Rotational levels of ²⁰⁵Tl¹⁶O⁻ up to J = 80

For the ¹Σ⁺ state of ²⁰⁵Tl¹⁶O⁻, let ρ = r/(2.023 Å) > 0 be the scaled bond length and z = 1 − 1/ρ. At rotational quantum number J, in cm⁻¹,

H_J = 0.2776(−d²/dρ² + J(J + 1)/ρ²) + V, V = 304800z² − 409000z³ − 351000z⁴ − 266000z⁵ + 15000000z⁶.

The constant B = 0.2776 belongs to the reduced mass 14.837 u. V was fitted to CCSD(T)/def2-TZVPPD energies from 1.80 to 2.36 Å (rms error 2 cm⁻¹ about its unrounded minimum) and made to keep a single well outside that range; the rounded numbers define H_J.

Bound the lowest eigenvalue E(J) for J ≤ 80, and the rotational constant B₀ = 0.2776⟨1/ρ²⟩ of the J = 0 state. All claims are about this model, not about experiment.

Bounds, including the coefficients of linear ones, the range of B₀'s percentage change and any figure marked "at least", are rounded outwards (lower ones down, upper ones up). Gaps and percentages come from the printed numbers.

By Sturm's theorem V ≥ 230800(z − 0.00035)² − 0.13 for all z < 1. The right side is Kratzer's potential, 230800/ρ² − 461438.4/ρ + 230638.3. Its 1/ρ² term joins the centrifugal one, leaving a Coulomb problem at any J. With g = 230800/0.2776 = 831412.104 and n = ½ + √(g + (J + ½)²),

E(J) ≥ 230800·0.99965²·(1 − g/n²) − 0.13.

At J = 0, n = 912.318158 and E ≥ 252.6; at J = 80, n = 915.864602 and E ≥ 2033.4. The curve 230000z², also under V and with its own g = 828530.259, gives a lower bound β on the next level when n is raised by 1.

Trial functions ρ^p exp(−bρ) have rational moments. For J = 0 take p = 1046 and b = 1044, so that (2092 − k)⟨zᵏ⁺¹⟩ = (4 − 2k)⟨zᵏ⟩ + k⟨zᵏ⁻¹⟩ and ⟨z⟩ = 0.00191, ⟨z²⟩ = 0.000480069, ⟨z³⟩ = 1.83×10⁻⁶, ⟨z⁴⟩ = 6.88×10⁻⁷, ⟨z⁵⟩ = 2.19×10⁻⁹ and ⟨z⁶⟩ = 1.64×10⁻⁹. The kinetic energy is 0.2776·1044²/2091 = 144.699 and ⟨V⟩ = 146.325 − 0.748 − 0.241 − 0.001 + 0.025. The sum ε, rounded up below, is an upper bound, and with the variance σ² Temple's lower bound is ε − σ²/(β − ε).

J | Kratzer's bound | p | b | ε | σ² | β | Temple's bound
0 | 252.6 | 1046 | 1044 | 290.06 | 110 | 756.2 | 289.82
20 | 368.9 | 1044.4 | 1042 | 406.22 | 111 | 872.2 | 405.97
40 | 705.9 | 1043.6 | 1040 | 743.11 | 111 | 1208.3 | 742.87
60 | 1261.8 | 1040.5 | 1035 | 1299.26 | 111 | 1762.8 | 1299.01
80 | 2033.4 | 1036.2 | 1028 | 2072.18 | 113 | 2532.3 | 2071.92

At J = 80 the gap between the bounds, relative to the rotational energy 1782, is 2.2% with Kratzer's curve (200 ms) and 0.015% with Temple's (50 ms, given β). Mixing in the powers ρ^(p−2) to ρ^(p+2) gives [2072.10715, 2072.10730], or 8.4×10⁻⁶% (3 ms, given β, p and b), and with ρ^(p−4) to ρ^(p+4) the gap is 5.6×10⁻⁸% (6 ms). Those nine functions give 289.995025 ≤ E(0) ≤ 289.995026, 406.149901 ≤ E(20) ≤ 406.149902, 743.043923 ≤ E(40) ≤ 743.043924, 1299.187505 ≤ E(60) ≤ 1299.187506 and 2072.107272 ≤ E(80) ≤ 2072.107273.

H_J is linear in λ = J(J + 1), so E is a minimum of linear functions and concave in λ. It lies above the chord from λ = 0 to 6480, and below the line given by the J = 0 trial function, whose ⟨1/ρ²⟩ is 2088²/(2092·2091). For all 81 values of J at once,

289.995 + 0.275017λ ≤ E(J) ≤ 290.06 + 0.276672λ.

At J = 40 (λ = 1640) this reads 741.02288 ≤ E ≤ 743.80208. The chord loses 2.0 there, against 37 for Kratzer's curve.

B₀ is the slope at λ = 0, so it lies between the slopes of the chords on either side. The operator is just as well defined for the unphysical λ = ±¼. Thirteen functions give E ≥ 289.925859323 at λ = −¼, E ≤ 289.995025803 at 0 and E ≥ 290.064192251 at ¼, so 0.27666579 ≤ B₀ ≤ 0.27666592. Zero-point motion thus changes the rotational constant of ²⁰⁵Tl¹⁶O⁻ by −0.3366% to −0.3364%. Dunham's first-order estimate, with ω = 2√(0.2776·304800) and a₁ = −409000/304800 − 2, is B + 3B²(1 + a₁)/ω = 0.27666938, too high by at least 3.4×10⁻⁶.

Concavity also makes the rigid rotor E(0) + B₀λ an upper bound. Its certified excess, beside the usual centrifugal estimate (0.2776²/304800)λ², is:

J | excess | estimate
20 | [0.044754, 0.044812] | 0.044599
40 | [0.68299, 0.68322] | 0.68000
60 | [3.40431, 3.40479] | 3.3868
80 | [10.6820, 10.6830] | 10.6163

At J = 80 the estimate is too low by at least 0.065.

Gaps and ratios use the printed bounds unless stated. Intermediate decimals and uncertified values are each rounded from full precision.